Ground-state phase diagram of the lattice gas on the simple cubic lattice

The infinite simple cubic lattice consists of the integer points (x, y, z), with metric R² = x² + y² + z². Each site has an occupation n = 0 or 1, and H = Σ V nᵢnⱼ + Σ W nᵢnⱼnₖ − Σ μ nᵢ, counting each pair once, with couplings labelled by symmetry class. W acts on every image of the right triangle (0,0,0), (1,0,0), (0,1,0) (12 per site).

class | R² | example | pairs per site
1 | 1 | (0,0,0) to (1,0,0) | 3
2 | 2 | (0,0,0) to (1,1,0) | 6

Bound the ground-state energy per site, E₀, for all real V₁, V₂, W and μ.

With spatial averages θ = ⟨n⟩, P = ⟨nᵢnⱼ⟩ and T = ⟨nᵢnⱼnₖ⟩, the energy per site is E = −μθ + 3V₁P₁ + 6V₂P₂ + 12WT. An inequality that holds in every state of a small cluster can be averaged over all the cluster's symmetry images. That makes it a linear constraint on these moments in any configuration, periodic or not. Below, a, b, c, … are the values on a cluster's sites, in order, and brackets give the classes of their pairs.

On the right triangle a (0,0,0), b (1,0,0), c (0,1,0) [bc in class 2; abc in T], L₁ = ⟨bc(1−a)⟩ = P₂ − T ≥ 0.
On the right triangle a (0,0,0), b (1,0,0), c (0,1,0) [ab, ac in class 1; abc in T], ⟨ab(1−c) + ac(1−b)⟩ = 2P₁ − 2T, so L₂ = P₁ − T ≥ 0.
On the sites of L₂, L₃ = ⟨a(1−b)(1−c)⟩ = θ − 2P₁ + T ≥ 0.
On (0,0,0), (1,0,0), (0,1,0) [ab, ac in class 1; bc in 2; abc in T], ⟨b(1−a)(1−c) + c(1−a)(1−b)⟩ = 2θ − 2P₁ − 2P₂ + 2T, so L₄ = θ − P₁ − P₂ + T ≥ 0.
On the sites of L₄, L₅ = ⟨(1−a)(1−b)(1−c)⟩ = 1 − 3θ + 2P₁ + P₂ − T ≥ 0.
On the tetrahedron a (0,0,0), b (1,0,0), c (0,1,0), d (0,0,1) [ab, ac, ad in class 1; abc, abd, acd in T], L₆ = ⟨abcd + a(1−b)(1−c)(1−d)⟩ = θ − 3P₁ + 3T ≥ 0.
On the square a (0,0,0), b (1,0,0), c (0,1,0), d (1,1,0), add these lines, whose means follow the arrows:
  a + b + c + d → 4θ
  −2(ab + ac + bd + cd) → −8P₁
  −2(ad + bc) → −4P₂
  3(abc + abd + acd + bcd) → 12T
Over 2⁴ states the least sum is 0, so L₇ = θ − 2P₁ − P₂ + 3T ≥ 0.
On the regular tetrahedron a (0,0,0), b (1,1,0), c (1,0,1), d (0,1,1) [all pairs in class 2], the integer N = a+b+c+d has ⟨N⟩ = 4θ and ⟨N²⟩ = 4θ + 12P₂, so (N−1)(N−2) ≥ 0 gives L₈ = 1 − 4θ + 6P₂ ≥ 0.
On the tetrahedron a (0,0,0), b (1,0,0), c (0,1,0), d (0,0,1) [ab, ac, ad in 1; bc, bd, cd in 2; abc, abd, acd in T], L₉ = ⟨bcd(1−a) + (1−a)(1−b)(1−c)(1−d)⟩ = 1 − 4θ + 3P₁ + 3P₂ − 3T ≥ 0.
On the sites of L₇, add:
  −4(a + b + c + d) → −16θ
  4(ab + ac + bd + cd) → 16P₁
  4(ad + bc) → 8P₂
  −3(abc + abd + acd + bcd) → −12T
Over 2⁴ states the least sum is −4, so L₁₀ = 1 − 4θ + 4P₁ + 2P₂ − 3T ≥ 0.
On the sites of L₈, N = a+b+c+d has ⟨N⟩ = 4θ and ⟨N²⟩ = 4θ + 12P₂, so (N−2)(N−3) ≥ 0 gives L₁₁ = 3 − 8θ + 6P₂ ≥ 0.

These, with the obvious T ≥ 0, enclose a polytope with 9 vertices. As E is linear, its least value at a vertex bounds E₀ from below.

vertex | k with Lₖ = 0 | θ | P₁ | P₂ | T | E
I | 1, 2, 3, 4, 5, 9, 10 | 1 | 1 | 1 | 1 | 3V₁ + 6V₂ + 12W − μ
II | 1, 2, 3, 4, 6, 7 | 0 | 0 | 0 | 0 | 0
III | 1, 3, 6, 8, 9, 11 | 1/2 | 1/3 | 1/6 | 1/6 | (2V₁ + 2V₂ + 4W − μ)/2
IV | 5, 6, 7, 8, 9, 10, 11 | 1/2 | 1/6 | 1/6 | 0 | (V₁ + 2V₂ − μ)/2
V | 2, 4, 5, 7, 10 | 1/2 | 0 | 1/2 | 0 | (6V₂ − μ)/2
VI | 3, 5, 9, 11 | 3/4 | 7/12 | 1/2 | 5/12 | (7V₁ + 12V₂ + 20W − 3μ)/4
VII | 3, 4, 5, 6, 7, 11 | 3/4 | 1/2 | 1/2 | 1/4 | (6V₁ + 12V₂ + 12W − 3μ)/4
VIII | 1, 6, 8 | 1/4 | 1/12 | 0 | 0 | (V₁ − μ)/4
IX | 1, 2, 8, 9, 10 | 1/4 | 0 | 0 | 0 | −μ/4

Periodic structures realize these:
I: the full lattice.
II: the empty lattice.
III: particles only where z ≡ 0 mod 2 (2-site cell, space group P4/mmm).
IV: particles only where y + z ≡ 0 mod 2 (2-site cell, space group P4/mmm).
V: particles only where x + y + z ≡ 0 mod 2 (2-site cell, rock-salt order).
VI: vacancies only at (0,0,0), with periods (1,0,0), (0,2,0), (0,0,2) (4-site cell, space group P4/mmm).
VII: vacancies only at (0,0,0), with periods (1,1,1), (1,−1,1), (−1,1,1) (4-site cell, space group Im-3m).
VIII: particles only at (0,0,0), with periods (1,0,0), (0,2,0), (0,0,2) (4-site cell, space group P4/mmm).
IX: particles only at (0,0,0), with periods (1,1,1), (1,−1,1), (−1,1,1) (4-site cell, space group Im-3m).

As all 9 are realized, the bound is always exact. A realized vertex is a ground state wherever no adjacent vertex (in brackets) is lower, for example:
VII: 6V₁ + 12V₂ + 36W ≥ μ (I), μ ≥ 2V₁ + 4V₂ + 4W (II), μ ≥ 2V₁ + 8V₂ + 4W (III), μ ≥ 4V₁ + 8V₂ + 12W (IV), μ ≥ 6V₁ + 12W (V), V₁ + 8W ≥ 0 (VI).
VIII: μ ≥ V₁ (II), 3V₁ + 4V₂ + 8W ≥ μ (III), V₁ + 4V₂ ≥ μ (IV), V₁ ≤ 0 (IX).
IX: 4V₁ + 8V₂ + 16W ≥ μ (I), μ ≥ 0 (II), 4V₁ + 4V₂ + 8W ≥ μ (III), 2V₁ + 4V₂ ≥ μ (IV), 12V₂ ≥ μ (V), V₁ ≥ 0 (VIII).

The last table starts from the box in which each moment has its own range, and admits the Lₖ by cluster size. It counts the region's vertices and those that a structure realizes. The searches whose results were kept took 0.1 s, with candidate clusters and inequalities already listed.

inequalities | vertices | realized | relative volume
none | 16 | 2 | 423
up to 3 sites | 6 | 3 | 1.47
up to 4 sites | 9 | 9 | 1.00